Where Temple's bound loses for ¹A₁, ³A₁ and ³T₂ in LiH₄⁵⁺ (centred tetrahedron, R = 2.5 bohr)

Two electrons move in the continuum around fixed nuclei: H(1), H(2), H(3) and H(4) form a regular tetrahedron, at a distance R from Li at its centre, where R = 2.5. In atomic units Ĥ = h₁ + h₂ + 1/r₁₂, with h = −∇²/2 − 3/r_Li − 1/r_H(1) − 1/r_H(2) − 1/r_H(3) − 1/r_H(4). Energies omit the nuclear repulsion, 4·3/2.5 + 6·1/4.082 ≈ 6.270. The point group is Td, with Li at (0, 0, 0) and H(1) at (1.44, 1.44, 1.44) and the others placed by symmetry. In each of the sectors ¹A₁ (totally symmetric), ³A₁ and ³T₂ (transforming like z), the levels are E₀ ≤ E₁ ≤ …, with each multiplet counted once. How is a trial function's residual spread over kinetic energy, and what does weighting it gain?

Bounds are rounded outwards (lower ones and ρ down, upper ones up), and gaps and percentages come from the printed numbers. Gaps, w and w·m are rounded up, and shares of ‖r‖² down.

Certified lower bounds on the levels of h include −6.101 (1a₁), −2.749 (1t₂), −2.743 (2a₁), −2.097 (2t₂), −1.796 (3a₁), −1.687 (3t₂) and −1.486 (4a₁). Their sums bound the levels of Ĥ, as the repulsion is positive. Bazley's projection, 1/r₁₂ ≥ (Q r₁₂ Q)⁻¹ with Q spanned by the pairs of 29 orbitals, restores part of it:

sector | some low configurations without repulsion | Bazley's E₀ ≥ | Bazley's E₁ ≥
¹A₁ | (1a₁)² −12.202, 1a₁ 2a₁ −8.844, 1a₁ 3a₁ −7.897 | −10.631 | −8.240
³A₁ | 1a₁ 2a₁ −8.844, 1a₁ 3a₁ −7.897, 1a₁ 4a₁ −7.587 | −8.309 | −7.456
³T₂ | 1a₁ 1t₂ −8.850, 1a₁ 2t₂ −8.198, 1a₁ 3t₂ −7.788 | −8.254 | −7.726

For a normalized ψ of K symmetrized correlated Gaussians, λ = ⟨Ĥ⟩ is an upper bound and r = (Ĥ − λ)ψ is the residual. If λ < ρ ≤ E₁, then (Ĥ − E₀)(Ĥ − ρ) ≥ 0, which gives Temple's E₀ ≥ λ − ‖r‖²/(ρ − λ). Even with half its kinetic energy, h is certified to stay above −12.8. So with T the electrons' kinetic energy and any s > 0, Ĥ + c ≥ (T + s)/2 for c = 25.6 + s/2. Dividing the product by Ĥ + c discounts the residual's short wavelengths, and gives the weighted bound E₀ ≥ λ − μ(ρ + c)/(ρ − λ) for a certified μ ≥ 2⟨r|(T + s)⁻¹|r⟩. Both norms are rounded up far enough to cover the rounding of λ.

Both norms come from m(t) = ⟨r|exp(−tT)|r⟩, in which kinetic energies above about 1/t are damped: ‖r‖² = m(0), and μ must be at least 2∫exp(−st)m(t)dt over t > 0. That integrand is convex, so trapezoids overestimate it, and any μ ≥ Σ w·m will do. The weight w is exp(−st) times the lengths of the intervals beside t, with 2/s for the unbounded one. Each sector's first table has m for several bases, and that sum for the largest, all rounded up. Its second compares some smaller bases' gaps with their error, estimated by the height δ of their λ above the best one.

¹A₁ has ρ = −8.24, s = 5 and c = 28.1:

t | m, K = 4 | m, K = 16 | m, K = 64 | w | w·m
0 | 23.0 | 4.11 | 0.471 | 1.00×10⁻⁶ | 4.71×10⁻⁷
1×10⁻⁶ | not computed | not computed | 0.0355 | 5.00×10⁻⁶ | 1.78×10⁻⁷
5×10⁻⁶ | not computed | not computed | 0.0118 | 1.90×10⁻⁵ | 2.25×10⁻⁷
2×10⁻⁵ | not computed | 1.01 | 0.00415 | 9.50×10⁻⁵ | 3.95×10⁻⁷
0.0001 | not computed | 0.318 | 0.00107 | 0.000480 | 5.14×10⁻⁷
0.0005 | 7.96 | 0.0975 | 0.000281 | 0.00190 | 5.34×10⁻⁷
0.002 | 2.78 | 0.0250 | 8.12×10⁻⁵ | 0.00941 | 7.65×10⁻⁷
0.01 | 0.672 | 0.00445 | 1.71×10⁻⁵ | 0.0457 | 7.82×10⁻⁷
0.05 | 0.115 | 0.00102 | 2.49×10⁻⁶ | 0.148 | 3.69×10⁻⁷
0.2 | 0.0223 | 0.000222 | 2.96×10⁻⁷ | 0.203 | 6.01×10⁻⁸

The sum is at most 4.30×10⁻⁶. With μ = 4.30×10⁻⁶ and λ = −10.4804049 the gap is 4.30×10⁻⁶·19.86/2.2404049 ≤ 0.0000382, against Temple's 0.471/2.2404049 ≤ 0.211. So E₀ ∈ [−10.4804431, −10.4804049].

K | λ | δ | ‖r‖² | μ | Temple gap/δ | weighted gap/δ
1 | −9.707 | 0.773 | 40.4 | 1.35 | 36 | 24
2 | −10.288 | 0.192 | 35.9 | 0.394 | 91 | 20
4 | −10.435 | 0.0454 | 23.0 | 0.106 | 231 | 21

³A₁ has ρ = −7.456, s = 10 and c = 30.6:

t | m, K = 4 | m, K = 16 | m, K = 64 | w | w·m
0 | 17.3 | 5.37 | 0.605 | 1.00×10⁻⁶ | 6.05×10⁻⁷
1×10⁻⁶ | not computed | not computed | 0.131 | 5.00×10⁻⁶ | 6.55×10⁻⁷
5×10⁻⁶ | not computed | not computed | 0.0381 | 1.90×10⁻⁵ | 7.24×10⁻⁷
2×10⁻⁵ | not computed | 2.62 | 0.0168 | 9.50×10⁻⁵ | 1.60×10⁻⁶
0.0001 | not computed | 0.964 | 0.00434 | 0.000480 | 2.09×10⁻⁶
0.0005 | 6.88 | 0.190 | 0.00116 | 0.00190 | 2.21×10⁻⁶
0.002 | 2.38 | 0.0652 | 0.000319 | 0.00932 | 2.98×10⁻⁶
0.01 | 0.396 | 0.0182 | 7.23×10⁻⁵ | 0.0435 | 3.15×10⁻⁶
0.05 | 0.0886 | 0.00322 | 1.67×10⁻⁵ | 0.116 | 1.94×10⁻⁶
0.2 | 0.0182 | 0.000444 | 3.08×10⁻⁶ | 0.0474 | 1.46×10⁻⁷

The sum is at most 1.61×10⁻⁵. With μ = 1.61×10⁻⁵ and λ = −8.302051 the gap is 1.61×10⁻⁵·23.144/0.846051 ≤ 0.000441, against Temple's 0.605/0.846051 ≤ 0.716. So E₀ ∈ [−8.302492, −8.302051].

K | λ | δ | ‖r‖² | μ | Temple gap/δ | weighted gap/δ
1 | −7.599 | 0.703 | 26.3 | 0.946 | 262 | 218
2 | −8.144 | 0.158 | 24.9 | 0.266 | 229 | 57
4 | −8.261 | 0.0411 | 17.3 | 0.0727 | 523 | 51
8 | −8.292 | 0.0101 | 7.66 | 0.0148 | 907 | 41
16 | −8.3005 | 0.00155 | 5.37 | 0.00298 | 4102 | 53

³T₂ has ρ = −7.726, s = 10 and c = 30.6:

t | m, K = 8 | m, K = 32 | m, K = 128 | w | w·m
0 | 10.3 | 1.94 | 0.357 | 1.00×10⁻⁶ | 3.57×10⁻⁷
1×10⁻⁶ | not computed | not computed | 0.0336 | 5.00×10⁻⁶ | 1.68×10⁻⁷
5×10⁻⁶ | not computed | not computed | 0.00892 | 1.90×10⁻⁵ | 1.70×10⁻⁷
2×10⁻⁵ | not computed | 0.346 | 0.00272 | 9.50×10⁻⁵ | 2.59×10⁻⁷
0.0001 | 5.17 | 0.144 | 0.000818 | 0.000480 | 3.93×10⁻⁷
0.0005 | 2.06 | 0.0456 | 0.000281 | 0.00190 | 5.34×10⁻⁷
0.002 | 0.640 | 0.0123 | 0.000108 | 0.00932 | 1.01×10⁻⁶
0.01 | 0.213 | 0.00325 | 3.17×10⁻⁵ | 0.0435 | 1.38×10⁻⁶
0.05 | 0.0455 | 0.000672 | 6.35×10⁻⁶ | 0.116 | 7.37×10⁻⁷
0.2 | 0.00735 | 0.000134 | 9.46×10⁻⁷ | 0.0474 | 4.49×10⁻⁸

The sum is at most 5.06×10⁻⁶. With μ = 5.06×10⁻⁶ and λ = −8.242759 the gap is 5.06×10⁻⁶·22.874/0.516759 ≤ 0.000224, against Temple's 0.357/0.516759 ≤ 0.691. So E₀ ∈ [−8.242983, −8.242759].

K | λ | δ | ‖r‖² | μ | Temple gap/δ | weighted gap/δ
2 | −8.041 | 0.202 | 23.1 | 0.281 | 363 | 101
4 | −8.168 | 0.0748 | 16.4 | 0.0862 | 496 | 60
8 | −8.225 | 0.0178 | 10.3 | 0.0283 | 1160 | 73

At most 2.72 m(t) of ‖r‖² can lie at kinetic energies T < 1/t, so the rest lies higher. That share is shown for the largest basis, using a lower bound on its ‖r‖². The table also gives the factors by which the error and the two norms fall as K grows, and the enclosure's width relative to the ionization energy (the ion's ground energy, from a separate trial function, less this level's upper bound: −6.100 + 10.480 = 4.380 for ¹A₁, −6.100 + 8.302 = 2.202 for ³A₁, −6.100 + 8.242 = 2.142 for ³T₂).

sector | share of ‖r‖² | K | δ falls by | μ by | ‖r‖² by | width | seconds for the largest basis
¹A₁ | 1 − 2.72·0.0355/0.470 ≥ 79% at T > 1000000 | 1 → 4 | 17 | 13 | 1.8 | 0.00087% | 79
³A₁ | 1 − 2.72·0.0381/0.604 ≥ 82% at T > 200000 | 4 → 16 | 27 | 24 | 3.2 | 0.020% | 76
³T₂ | 1 − 2.72·0.0336/0.356 ≥ 74% at T > 1000000 | 2 → 8 | 11 | 9.9 | 2.2 | 0.010% | 96